Rotational levels of ²⁴Mg³⁵Cl⁺ up to J = 80

For the ¹Σ⁺ state of ²⁴Mg³⁵Cl⁺, let ρ = r/(2.117 Å) > 0 be the scaled bond length and z = 1 − 1/ρ. At rotational quantum number J, in cm⁻¹,

H_J = 0.2644(−d²/dρ² + J(J + 1)/ρ²) + V, V = 292300z² − 260000z³ − 327000z⁴ − 765000z⁵ + 11000000z⁶.

The constant B = 0.2644 belongs to the reduced mass 14.227 u. V was fitted to CCSD(T)/def2-TZVPP energies from 1.88 to 2.48 Å (rms error 2 cm⁻¹ about its unrounded minimum) and made to keep a single well outside that range; the rounded numbers define H_J.

Bound the lowest eigenvalue E(J) for J ≤ 80, and the rotational constant B₀ = 0.2644⟨1/ρ²⟩ of the J = 0 state. All claims are about this model, not about experiment.

Bounds, including the coefficients of linear ones, the range of B₀'s percentage change and any figure marked "at least", are rounded outwards (lower ones down, upper ones up). Gaps and percentages come from the printed numbers.

By Sturm's theorem V ≥ 236670z² for all z < 1. The right side is Kratzer's potential, 236670/ρ² − 473340/ρ + 236670. Its 1/ρ² term joins the centrifugal one, leaving a Coulomb problem at any J. With g = 236670/0.2644 = 895121.029 and n = ½ + √(g + (J + ½)²),

E(J) ≥ 236670·(1 − g/n²).

At J = 0, n = 946.608492 and E ≥ 250.0; at J = 80, n = 950.026871 and E ≥ 1948.3. The curve 237000(z − 0.0003)² − 1, also under V and with its own g = 896369.138, gives a lower bound β on the next level when n is raised by 1.

Trial functions ρ^p exp(−bρ) have rational moments. For J = 0 take p = 1051.7 and b = 1050, so that (2103.4 − k)⟨zᵏ⁺¹⟩ = (3.4 − 2k)⟨zᵏ⟩ + k⟨zᵏ⁻¹⟩ and ⟨z⟩ = 0.00162, ⟨z²⟩ = 0.0004767233, ⟨z³⟩ = 1.402×10⁻⁶, ⟨z⁴⟩ = 6.792×10⁻⁷, ⟨z⁵⟩ = 1.18×10⁻⁹ and ⟨z⁶⟩ = 1.61×10⁻⁹. The kinetic energy is 0.2644·1050²/2102.4 = 138.6515 and ⟨V⟩ = 139.3462 − 0.3646 − 0.2221 − 0.0009 + 0.0178. The sum ε, rounded up below, is an upper bound, and with the variance σ² Temple's lower bound is ε − σ²/(β − ε).

J | Kratzer's bound | p | b | ε | σ² | β | Temple's bound
0 | 250.0 | 1051.7 | 1050 | 277.428 | 44.8 | 747.8 | 277.332
20 | 360.8 | 1050.1 | 1048 | 388.133 | 45.0 | 858.2 | 388.037
40 | 682.1 | 1048.2 | 1045 | 709.226 | 45.6 | 1178.3 | 709.128
60 | 1212.2 | 1045.1 | 1040 | 1239.305 | 47.1 | 1706.4 | 1239.203
80 | 1948.3 | 1044.8 | 1037 | 1976.047 | 46.1 | 2439.7 | 1975.947

At J = 80 the gap between the bounds, relative to the rotational energy 1699, is 1.6% with Kratzer's curve (300 ms) and 0.0059% with Temple's (70 ms, given β). Mixing in the powers ρ^(p−2) to ρ^(p+2) gives [1976.018460, 1976.018482], or 1.3×10⁻⁶% (4 ms, given β, p and b), and with ρ^(p−4) to ρ^(p+4) the gap is 5.9×10⁻⁸% (6 ms). Those nine functions give 277.400327 ≤ E(0) ≤ 277.400328, 388.105377 ≤ E(20) ≤ 388.105378, 709.197935 ≤ E(40) ≤ 709.197936, 1239.275761 ≤ E(60) ≤ 1239.275762 and 1976.018478 ≤ E(80) ≤ 1976.018479.

H_J is linear in λ = J(J + 1), so E is a minimum of linear functions and concave in λ. It lies above the chord from λ = 0 to 6480, and below the line given by the J = 0 trial function, whose ⟨1/ρ²⟩ is 2100²/(2103.4·2102.4). For all 81 values of J at once,

277.4 + 0.262132λ ≤ E(J) ≤ 277.428 + 0.263672λ.

At J = 40 (λ = 1640) this reads 707.29648 ≤ E ≤ 709.85008. The chord loses 1.9 there, against 27 for Kratzer's curve.

B₀ is the slope at λ = 0, so it lies between the slopes of the chords on either side. The operator is just as well defined for the unphysical λ = ±¼. Thirteen functions give E ≥ 277.334406513 at λ = −¼, E ≤ 277.400327546 at 0 and E ≥ 277.466248547 at ¼, so 0.26368400 ≤ B₀ ≤ 0.26368414. Zero-point motion thus changes the rotational constant of ²⁴Mg³⁵Cl⁺ by −0.2709% to −0.2707%. Dunham's first-order estimate, with ω = 2√(0.2644·292300) and a₁ = −260000/292300 − 2, is B + 3B²(1 + a₁)/ω = 0.26368729, too high by at least 3.1×10⁻⁶.

Concavity also makes the rigid rotor E(0) + B₀λ an upper bound. Its certified excess, beside the usual centrifugal estimate (0.2644²/292300)λ², is:

J | excess | estimate
20 | [0.042229, 0.042290] | 0.0421884
40 | [0.64415, 0.64439] | 0.643253
60 | [3.20800, 3.20852] | 3.20373
80 | [10.0541, 10.0551] | 10.0426

At J = 80 the estimate is too low by at least 0.011.

Gaps and ratios use the printed bounds unless stated. Intermediate decimals and uncertified values are each rounded from full precision.